Frustrating spins 1 on a three-bladed propeller of triangles

All 7 sites have spin s = 1. H = Σ J Sᵢ·Sⱼ over 9 bonds:
J = 4 on 1–2, 1–3, 1–5, 1–6, 1–7
J = 1 on 4–5
J = x on 1–4, 2–3, 6–7
As x rises from 0, bound the first point x* at which the ground state's total spin changes.

Bounds are rounded outwards (lower ones down, upper ones up), and the intercepts and slopes of the states' lines are rounded up. Percentages come from the printed bounds.

Write H = A + xB. For x ≤ 0, Lieb–Mattis applies to the sublattices {1,4} and {2,3,5,6,7}, of spins 2×1 = 2 and 5×1 = 5, so S = 3. Let E be the lowest energy with S = 3, and F that of the other 7 sectors. Certified diagonalization (<0.1 s) gives, at x = 0:
S | multiplets | energy ≥ | slope ⟨B⟩ ≤
0 | 36 | −13.547 | −2.010
1 | 91 | −17.437 | −1.017
2 | 105 | −21.380 | 0.979
3 | 84 | −25.345 | 2.976
4 | 49 | −24.448 | 2.179
5 | 21 | −23.045 | 1.227
6 | 6 | −3.037 | 2.185
The one sector left out has energy ≥ 20.999.

Split B into solvable pieces:
  S₁·S₄ ≥ −1×(1 + 1) = −2
  S₂·S₃ ≥ −1×(1 + 1) = −2; likewise S₆·S₇
So B ≥ −2 − 2×2 = −6. By Weyl, F ≥ −24.448 − 6x while E's state at x = 0 gives E ≤ −25.344 + 2.976x, so x* ≥ 0.896/8.976 ≥ 0.0998.

E and F are concave, so they lie above their chords and below their states' lines ⟨A⟩ + x⟨B⟩. The spin holds while one of E's lines is under F's chords, and has changed once one of F's lines is under E's chords. A coarse scan first finds the spin changed at x = 1.5, so start there.
x = 1.5: E ≥ −20.898 with line −25.32 + 2.949x, and F ≥ −21.34 (S = 5) with line −22.918 + 1.053x.
  −25.32 + 2.949x minus F's chord is −0.872 at 0 and 0.4435 at 1.5, so x* ≥ 1.5×0.872/1.3155 ≥ 0.99.
  S = 4's line from x = 0, −24.447 + 2.179x, minus E's chord is 0.898 at 0 and −0.2805 at 1.5, so x* ≤ 1.5×0.898/1.1785 ≤ 1.15.
x = 1.1: E ≥ −22.08 with line −25.334 + 2.96x, and F ≥ −22.127 (S = 4) with line −24.367 + 2.038x.
  −25.334 + 2.96x minus F's chord is −0.886 at 0 and 0.049 at 1.1, so x* ≥ 1.1×0.886/0.935 ≥ 1.0423.
  −24.367 + 2.038x minus E's chord is 0.978 at 0 and −0.0452 at 1.1, so x* ≤ 1.1×0.978/1.0232 ≤ 1.0515.
x = 1.045: E ≥ −22.2422 with line −25.3357 + 2.9604x, and F ≥ −22.2388 (S = 4) with line −24.3756 + 2.0449x.
  [0, 1.045] is safe: at worst, at 1.045, −22.242 < −22.239.
  −25.3357 + 2.9604x minus F's chord is −0.003282 at 1.045 and 0.04774 at 1.1, so x* ≥ 1.045 + 0.055×0.003282/0.051022 ≥ 1.0485.
  −24.3756 + 2.0449x minus E's chord is 0.0035205 at 1.045 and −0.04621 at 1.1, so x* ≤ 1.045 + 0.055×0.0035205/0.0497305 ≤ 1.0489.

So 1.0485 ≤ x* ≤ 1.0489. The width is 0.038% of the lower end, and Weyl's bound reached 9.5% of that end. To first order in x, S = 4 would cross at (−24.448 + 25.345)/(2.976 − 2.179) ≈ 1.13. Classical spins start to cant near 0.800. Further diagonalization finds a ground state with S = 4 at x = 1.06; S = 5 at x = 1.5 and 2; S = 3 at x = 3; S = 1 at x = 5 and 10.